Lower bounds from smaller clusters, for charges (+3, −1, −1, −1) of masses (1, 1, 1, 1)

Four point charges move in continuous three-dimensional space, with H = Σ pᵢ²/2mᵢ + Σᵢ<ⱼ qᵢqⱼ/rᵢⱼ and ħ = 1. Particles 1 to 4 have charges +3, −1, −1, −1 and masses 1, 1, 1, 1. E is the bottom of the spectrum, at zero total momentum. No exclusion principle is imposed, as if identical particles were bosons or all had different internal states. Labels such as 12 name groups of particles. Bound E by splitting H.

Bounds are rounded outwards (lower ones down, upper ones up). Gaps, and percentages of them, come from the printed numbers.

If H is split into pieces, E is at least the sum of their ground energies. An attraction −g/r with kinetic energy νk²/2, where the momentum k is conjugate to the separation, has the ground energy −g²/(2ν). An isolated pair has ν = 1/mᵢ + 1/mⱼ:
attracting pairs | g | ν | energy alone
12, 13, 14 | 3 | 2 | −2.25

Drop the repulsions (23, 24, 34) and divide each particle's kinetic energy equally among its attractions. Rounded down, the pairs get ν₁₂ = ν₁₃ = ν₁₄ = 4/3, so E ≥ −½[3 × 9/(4/3)] = −10.125. Tuning the shares was found to gain under 1%.

At zero total momentum p₁ can be eliminated, and any combination Σcₙpₙ with cⱼ − cᵢ = 1 (and c₁ = 0) is conjugate to the separation of i and j. A semidefinite program picks
k₁₂ = p₂ + 0.25p₃ + 0.25p₄, ν₁₂ = 1.777
k₁₃ = 0.25p₂ + p₃ + 0.25p₄, ν₁₃ = 1.777
k₁₄ = 0.25p₂ + 0.25p₃ + p₄, ν₁₄ = 1.777
To three decimals, Σνk² is 1.999p₂² + 1.999p₃² + 1.999p₄² + 1.999p₂·p₃ + 1.999p₂·p₄ + 1.999p₃·p₄, and twice the kinetic energy is 2p₂² + 2p₃² + 2p₄² + 2p₂·p₃ + 2p₂·p₄ + 2p₃·p₄. Unrounded, the latter minus the former is positive semidefinite. So E ≥ −½[3 × 9/1.777] ≥ −7.598.

A triple can also keep part of a repulsion. Each takes a positive part of the kinetic form, which fixes its three ν (rounded here, with their shares of the isolated values; the rest of each is spent in triples that lack that pair). Its energy is at least inf (hφ)/φ for its Hamiltonian h and any φ > 0 (Barta). Here log φ is a polynomial of 255 terms in compactified distances, and Bernstein expansions verify the infimum. With optimized shares:
123 (and likewise 124, 134): potential −1.5/r₁₂ − 1.5/r₁₃ + 1/r₂₃, with ν₁₂ = 0.9768 (49%), ν₁₃ = 0.9768 (49%), ν₂₃ = 0.7219 (36%). Its pair 12 alone would have −1.152, and the triple is above −1.5297.
So E ≥ −3 × 1.5297 ≥ −4.590.

From above, 200 correlated Gaussians give E ≤ −4.485, in ball arithmetic. Relative to that energy:
pieces | E ≥ | gap | seconds
pairs, equal shares | −10.125 | 126% | –
pairs, mixed momenta | −7.598 | 69% | 0.01
triples | −4.590 | 2.3% | 23
Thus −4.590 ≤ E ≤ −4.485, from the row for triples. Triples close 97% of the gap that pairs leave.

The rest is uncertified. The triples' own trial energies add up to −4.577, so up to about 12% of their gap comes from bounding them, and the rest from the splitting. With the repulsions dropped, the best triples would give about −7.51. In the Gaussian state the repulsion is 2.35 (23, 24, 34), or 75% of the pairs' gap of 3.113.

The relaxations' optimal ⟨1/r⟩, beside the Gaussian state's:
pairs | coupling | pairs' optimum | triples' optimum | Gaussians
12, 13, 14 | −3 | 1.69 | 1.3 | 1.26
23, 24, 34 | +1 | dropped | 0.74 | 0.783